Two fermions and an impurity in a one-dimensional trap

Two identical fermions A of mass 1 and an atom B of mass 3 move on a continuous line, each in a harmonic trap with ħ = ω = 1. Pairs repel by gδ(x − x′), with g(AB) = 2. E is the lowest level of even parity of the internal motion, without the centre of mass's ½.

Bounds are rounded outwards (lower ones down, upper ones up). Gaps come from the printed numbers.

In mass-scaled coordinates this is a plane oscillator, where a pair of reduced mass μ makes a δ line of strength γ = g√μ: 2√(3/4) = 1.7321 for AB. Each ordering fills a wedge of angle φ, with cos²φ = (1/2) × (3/4)/1² = 3/8 (52.24°) for AAB and cos²φ = (3/4) × (3/4)/3² = 1/16 (75.52°) for ABA. Free levels are 3, 5, 5, 7, 7, 7, 9, 9, …, and hard cores on all three pairs give 1 + 180°/52.24° in AAB, so 3 ≤ E ≤ 4.446.

In the free state with (1, 1) quanta along and across AA, √π V = 2 × 1.7321 × 45/64 ≈ 2.436, so first order estimates 3 + 2.436/√π = 4.374.

Weinstein weakens each line by letting it act on only n Hermite modes. With G their free resolvent, each negative eigenvalue of 1/γ + G(ε) is a level lifted above ε. Take ε = 3.28 and the mode exp(−x²/2), which leaves 2.78 for the motion across. On one line G = Γ(−1.14)/2Γ(−0.64) = −0.8945. Between lines √π G = Σⱼ C(2j, j) 4⁻ʲ cos²ʲφ/(2j + 1 − ε):
AB and the other AB: −1/2.28 − (1/32)/0.28 + (3/2048)/1.72 + 7.63×10⁻⁵/3.72 + 4.17×10⁻⁶/5.72 + …, so the whole series gives G = −0.3099.
On the normalized difference of the AB modes, 1/γ + G = 0.5774 − 0.8945 + 0.3099 ≈ −0.0072. Of one free level under 3.28, none can stay, so E ≥ 3.28. At 3.33, 0.141 lifts zero of one, too few.

Rayleigh–Ritz with polynomials in each wedge's polar coordinates gives upper bounds. Gaps are relative to the shift from 3, about 0.819.
n | trial functions | lower | upper | gap | time
1 | hard cores | 3.28 | 4.45 | 143% | 20 ms
2 | 10 | 3.816 | 3.865 | 6.0% | 30 ms
4 | 36 | 3.819283 | 3.819327 | 0.0054% | 40 ms
8 | 78 | 3.8193213 | 3.8193232 | 0.00023% | 40 ms
16 | 170 | 3.81932300 | 3.81932313 | 1.6×10⁻⁵% | 60 ms
So 3.81932300 ≤ E ≤ 3.81932313.

The same methods enclose the other low levels of this symmetry.
level | free | bounds (lower at n = 8) | all cores hard
second | 5 | [5.224073, 5.224074] | 1 + 360°/75.52° ≈ 5.767 in ABA
third | 5 | [5.769650, 5.769660] | 3 + 180°/52.24° ≈ 6.446 in AAB
fourth | 7 | [7.192591, 7.192593] | 3 + 360°/75.52° ≈ 7.767 in ABA
fifth | 7 | [7.366883, 7.366885] | 1 + 360°/52.24° ≈ 7.891 in AAB
sixth | 7 | [7.732389, 7.732418] | 5 + 180°/52.24° ≈ 8.446 in AAB

Scaling all couplings:
g(AB) | lower at n = 16 | upper
0.2 | 3.1300808 | 3.1300809
1 | 3.5246953 | 3.5246955
4 | 4.0932842 | 4.0932845
20 | 4.3770478 | 4.3770482